A ladder of bounds on the lowest ¹A₁, ³A₁ and ³B₂ levels of BeH₂⁴⁺ (isosceles triangle with apex angle 90°, R = 0.8 bohr)

Two electrons move in the continuum around fixed nuclei: H(1) and H(2) are each a distance R from Be, at an angle of 90°, where R = 0.8. In atomic units Ĥ = h₁ + h₂ + 1/r₁₂, with h = −∇²/2 − 1/r_H(1) − 4/r_Be − 1/r_H(2). Energies omit the nuclear repulsion, 2·4/0.8 + 1/1.131 ≈ 10.884. The point group is C2v, with H(1) at (0, 0.57, −0.38), Be at (0, 0, 0.19) and H(2) at (0, −0.57, −0.38). In each of the sectors ¹A₁ (totally symmetric), ³A₁ and ³B₂ (transforming like y), the levels are E₀ ≤ E₁ ≤ …, with each multiplet counted once. Enclose E₀.

Bounds are rounded outwards (lower ones and ρ down, upper ones up). Percentage gaps come from the printed numbers.

The simplest bound unites the centres. With the hydrogen-like g_A = −∇²/2 − 6/r_A, h = (1/6)g_H(1) + (2/3)g_Be + (1/6)g_H(2), so dropping the repulsion and filling each g's shells gives at least −36 for singlets (1s²) and −22.5 for triplets (1s 2s). The states of h below −1.47 are counted by the eigenvalues above 1 of its Birman–Schwinger kernel. Expanding that in 1518 Sturmians, with a bound on the rest, shows that eigenvalue number 15 is at most 0.892, so there are only 14: 7×a₁ + 3×b₂ + 3×b₁ + a₂. Gaussian orbitals |i⟩ approximate those, and 3×b₂ + 3×b₁ + 6×a₁ + a₂ more, marked °, allow for correlation. Bounds on their residuals prove h ≥ Σ eᵢ|i⟩⟨i| − 1.47(1 − P), where P projects on all 27. These are the main ones used below, with their radius about the centre of charge, their mean inverse distance from each kind of centre (which shows where they sit) and their e:

orbital | √⟨r²⟩ | ⟨1/r_H(1)⟩ | ⟨1/r_Be⟩ | e
1a₁ | 0.457 | 1.29 | 3.99 | −10.527
2a₁ | 0.989 | 1.38 | 1.38 | −4.443
1b₂ | 1.02 | 1.32 | 1.24 | −4.242
3a₁ | 1.4 | 0.72 | 1.16 | −3.352
2b₂ | 1.8 | 0.74 | 0.71 | −2.097
4a₁ | 1.9 | 0.71 | 0.66 | −2.063
5a₁ | 2.1 | 0.62 | 0.65 | −1.949
3b₂ | 2.4 | 0.58 | 0.59 | −1.891
4b₂° | 1.9 | 0.81 | 1.02 | −0.743

¹A₁ has 13·14/2 (a₁⊗a₁) + 6·7/2 (b₂⊗b₂) + 6·7/2 (b₁⊗b₁) + 2·3/2 (a₂⊗a₂) = 136 configurations. ³A₁ has 13·12/2 (a₁⊗a₁) + 6·5/2 (b₂⊗b₂) + 6·5/2 (b₁⊗b₁) + 2·1/2 (a₂⊗a₂) = 109 configurations. ³B₂ has 13·6 (a₁⊗b₂) + 6·2 (b₁⊗a₂) = 90 configurations. Without repulsion a configuration has its bare energy, the sum of its e. A state with an electron outside P is only known to lie above −10.527 − 1.47 = −11.997, a ceiling on every bound from these orbitals. Bazley's projection restores part of the repulsion: by Cauchy–Schwarz, 1/r₁₂ is at least the operator that is (Q r₁₂ Q)⁻¹ on a set Q of configurations and 0 elsewhere, so that replacement lowers every level.

Alone in Q, a configuration is lifted by 1/⟨r₁₂⟩, which is less than its true ⟨1/r₁₂⟩, while the others stay at their bare energies. The lowest few are:

sector | configuration | bare | ⟨r₁₂⟩ | bare + 1/⟨r₁₂⟩ | ⟨1/r₁₂⟩
¹A₁ | (1a₁)² | −10.527 − 10.527 = −21.054 | 0.5452 | −19.22 | 2.50
¹A₁ | 1a₁ 2a₁ | −10.527 − 4.443 = −14.970 | 1.006 | −13.98 | 1.38
¹A₁ | 1a₁ 3a₁ | −10.527 − 3.352 = −13.879 | 1.277 | −13.10 | 1.10
¹A₁ | 1a₁ 4a₁ | −10.527 − 2.063 = −12.590 | 1.908 | −12.07 | 0.664
³A₁ | 1a₁ 2a₁ | −10.527 − 4.443 = −14.970 | 1.102 | −14.06 | 1.06
³A₁ | 1a₁ 3a₁ | −10.527 − 3.352 = −13.879 | 1.317 | −13.12 | 0.899
³A₁ | 1a₁ 4a₁ | −10.527 − 2.063 = −12.590 | 1.915 | −12.07 | 0.632
³A₁ | 1a₁ 5a₁ | −10.527 − 1.949 = −12.476 | 2.007 | −11.98 | 0.607
³B₂ | 1a₁ 1b₂ | −10.527 − 4.242 = −14.769 | 1.089 | −13.85 | 1.08
³B₂ | 1a₁ 2b₂ | −10.527 − 2.097 = −12.624 | 1.701 | −12.04 | 0.698
³B₂ | 1a₁ 3b₂ | −10.527 − 1.891 = −12.418 | 2.293 | −11.98 | 0.546
³B₂ | 1a₁ 4b₂° | −10.527 − 0.743 = −11.270 | 1.675 | −10.67 | 0.909

With Q made of all configurations of the lowest orbitals (11 s in all), each sector's first two levels are bounded as follows:

orbitals | size of Q in ¹A₁ | E₀ ≥ | E₁ ≥ | size of Q in ³A₁ | E₀ ≥ | E₁ ≥ | size of Q in ³B₂ | E₀ ≥ | E₁ ≥
1 | 1 | −19.220 | −14.970 | 0 | −14.970 | −13.879 | 0 | −14.769 | −12.624
2 | 3 | −19.179 | −13.942 | 1 | −14.063 | −13.879 | 0 | −14.769 | −12.624
3 | 4 | −19.174 | −13.938 | 1 | −14.063 | −13.879 | 2 | −13.848 | −12.624
4 | 5 | −19.170 | −13.936 | 1 | −14.063 | −13.879 | 2 | −13.848 | −12.624
6 | 10 | −19.131 | −13.933 | 4 | −14.054 | −13.111 | 6 | −13.837 | −12.418
9 | 20 | −19.124 | −13.903 | 11 | −14.036 | −13.110 | 11 | −13.835 | −12.418
14 | 41 | −19.108 | −13.892 | 27 | −14.028 | −13.085 | 24 | −13.811 | −12.033
20 | 81 | −19.047 | −13.832 | 61 | −13.993 | −13.055 | 54 | −13.775 | ceiling
27 | 136 | −18.850 | −13.752 | 109 | −13.959 | −13.028 | 90 | −13.740 | ceiling

For a normalized ψ of K symmetrized correlated Gaussians, λ = ⟨Ĥ⟩ is an upper bound and r = (Ĥ − λ)ψ is the residual. If λ < ρ ≤ E₁, then (Ĥ − E₀)(Ĥ − ρ) ≥ 0, which gives Temple's E₀ ≥ λ − ‖r‖²/(ρ − λ). Even with half its kinetic energy, h is certified to stay above −19.1. So with T the electrons' kinetic energy and any s > 0, Ĥ + c ≥ (T + s)/2 for c = 38.2 + s/2. Dividing the product by Ĥ + c discounts the residual's short wavelengths, and gives the weighted bound E₀ ≥ λ − μ(ρ + c)/(ρ − λ) for a certified μ ≥ 2⟨r|(T + s)⁻¹|r⟩. Both norms are rounded up far enough to cover the rounding of λ.

¹A₁ has ρ = −13.752, s = 10 and c = 43.2:

K | λ | ‖r‖² | μ | Temple's bound | weighted bound | seconds
2 | −18.359 | 119 | 0.716 | −44.2 | −22.936 | 0.05
4 | −18.608 | 74.3 | 0.196 | −34.0 | −19.797 | 0.1
8 | −18.683 | 40.9 | 0.0445 | −26.98 | −18.949 | 0.3
16 | −18.6993 | 18.5 | 0.00636 | −22.44 | −18.7372 | 0.6
32 | −18.70175 | 5.33 | 0.000641 | −19.78 | −18.70557 | 1.4
64 | −18.701991 | 2.89 | 5.46×10⁻⁵ | −19.286 | −18.702316 | 4.1
128 | −18.7020100 | 1.23 | 4.12×10⁻⁶ | −18.951 | −18.7020346 | 11

In the last row ρ − λ = 4.9500100, so the weighted bound subtracts 4.12×10⁻⁶·29.448/4.9500100 ≤ 0.0000246.

³A₁ has ρ = −13.028, s = 10 and c = 43.2:

K | λ | ‖r‖² | μ | Temple's bound | weighted bound | seconds
4 | −13.729 | 56.7 | 0.244 | −94.7 | −24.232 | 0.07
8 | −13.889 | 36.7 | 0.0931 | −56.6 | −17.152 | 0.1
16 | −13.934 | 21.1 | 0.0217 | −37.3 | −14.657 | 0.3
32 | −13.944 | 10.3 | 0.00379 | −25.2 | −14.069 | 0.9
64 | −13.9457 | 3.77 | 0.000356 | −18.06 | −13.9575 | 2.8
128 | −13.94588 | 1.65 | 4.69×10⁻⁵ | −15.75 | −13.94743 | 9.2
256 | −13.945902 | 0.853 | 7.45×10⁻⁶ | −14.876 | −13.946147 | 36

In the last row ρ − λ = 0.917902, so the weighted bound subtracts 7.45×10⁻⁶·30.172/0.917902 ≤ 0.000245.

³B₂ has ρ = −11.997, s = 10 and c = 43.2:

K | λ | ‖r‖² | μ | Temple's bound | weighted bound | seconds
4 | −13.613 | 49.6 | 0.191 | −44.4 | −17.301 | 0.07
8 | −13.696 | 31.6 | 0.0576 | −32.3 | −14.754 | 0.2
16 | −13.722 | 12.5 | 0.0113 | −20.97 | −13.927 | 0.4
32 | −13.7262 | 6.41 | 0.00182 | −17.44 | −13.7591 | 0.9
64 | −13.72704 | 2.07 | 0.000170 | −14.93 | −13.73011 | 2.7
128 | −13.727101 | 1.14 | 2.36×10⁻⁵ | −14.387 | −13.727527 | 10
256 | −13.7271087 | 0.720 | 5.06×10⁻⁶ | −14.144 | −13.7272000 | 35

In the last row ρ − λ = 1.7301087, so the weighted bound subtracts 5.06×10⁻⁶·31.203/1.7301087 ≤ 0.0000913.

Here are the lower bounds together. In brackets is each one's gap to the best upper bound, relative to the ionization energy (the ion's ground energy, from a separate trial function, less this level's upper bound: −10.525 + 18.702 = 8.177 for ¹A₁, −10.525 + 13.945 = 3.420 for ³A₁, −10.525 + 13.727 = 3.202 for ³B₂).

method | ¹A₁ | ³A₁ | ³B₂
united centres | −36 (212%) | −22.5 (250%) | −22.5 (274%)
bare | −21.054 (29%) | −14.970 (30%) | −14.769 (33%)
Bazley, one configuration | −19.220 (6.3%) | −14.063 (3.4%) | −13.851 (3.9%)
Bazley, 27 orbitals | −18.850 (1.8%) | −13.959 (0.38%) | −13.740 (0.40%)
Temple | −18.951 (3.0%) | −14.876 (27%) | −14.144 (13%)
weighted | −18.7020346 (0.00030%) | −13.946147 (0.0072%) | −13.7272000 (0.0029%)
E₀ ∈ | [−18.7020346, −18.7020100] | [−13.946147, −13.945902] | [−13.7272000, −13.7271087]

³A₁ − ¹A₁ is in [4.7558630, 4.7561326], and the first row whose bound on ³A₁ proves that order is "bare". ³B₂ − ¹A₁ is in [4.9748100, 4.9749259], and the first row whose bound on ³B₂ proves that order is "bare". Adding at least 10.883 for the centres puts ¹A₁ above −7.820, at least 5.777 above separated ground-state Be²⁺ + H⁺ + H⁺ (at most −(4 − 5/16)² ≤ −13.597, by a screened 1s² trial function). Adding at least 10.883 for the centres puts ³A₁ above −3.064, at least 5.436 above separated ground-state Be³⁺ + H + H⁺ (−8 − 1/2 = −8.5). The lowest triplet is ³A₁, as the same methods give ³B₂ ≥ −13.7272000, ³B₁ ≥ −13.268 and at least −11.997 in every other sector. The last trial functions have these means, which are not bounds (Σ runs over the electrons, and equivalent centres are averaged):

state | kinetic energy | r₁₂ | 1/r₁₂ | Σ1/r_H(1) | Σ1/r_Be
¹A₁ | 13.768 | 0.612 | 2.201 | 2.583 | 7.376
³A₁ | 11.142 | 1.20 | 0.979 | 2.586 | 5.224
³B₂ | 10.607 | 1.18 | 0.996 | 2.538 | 5.064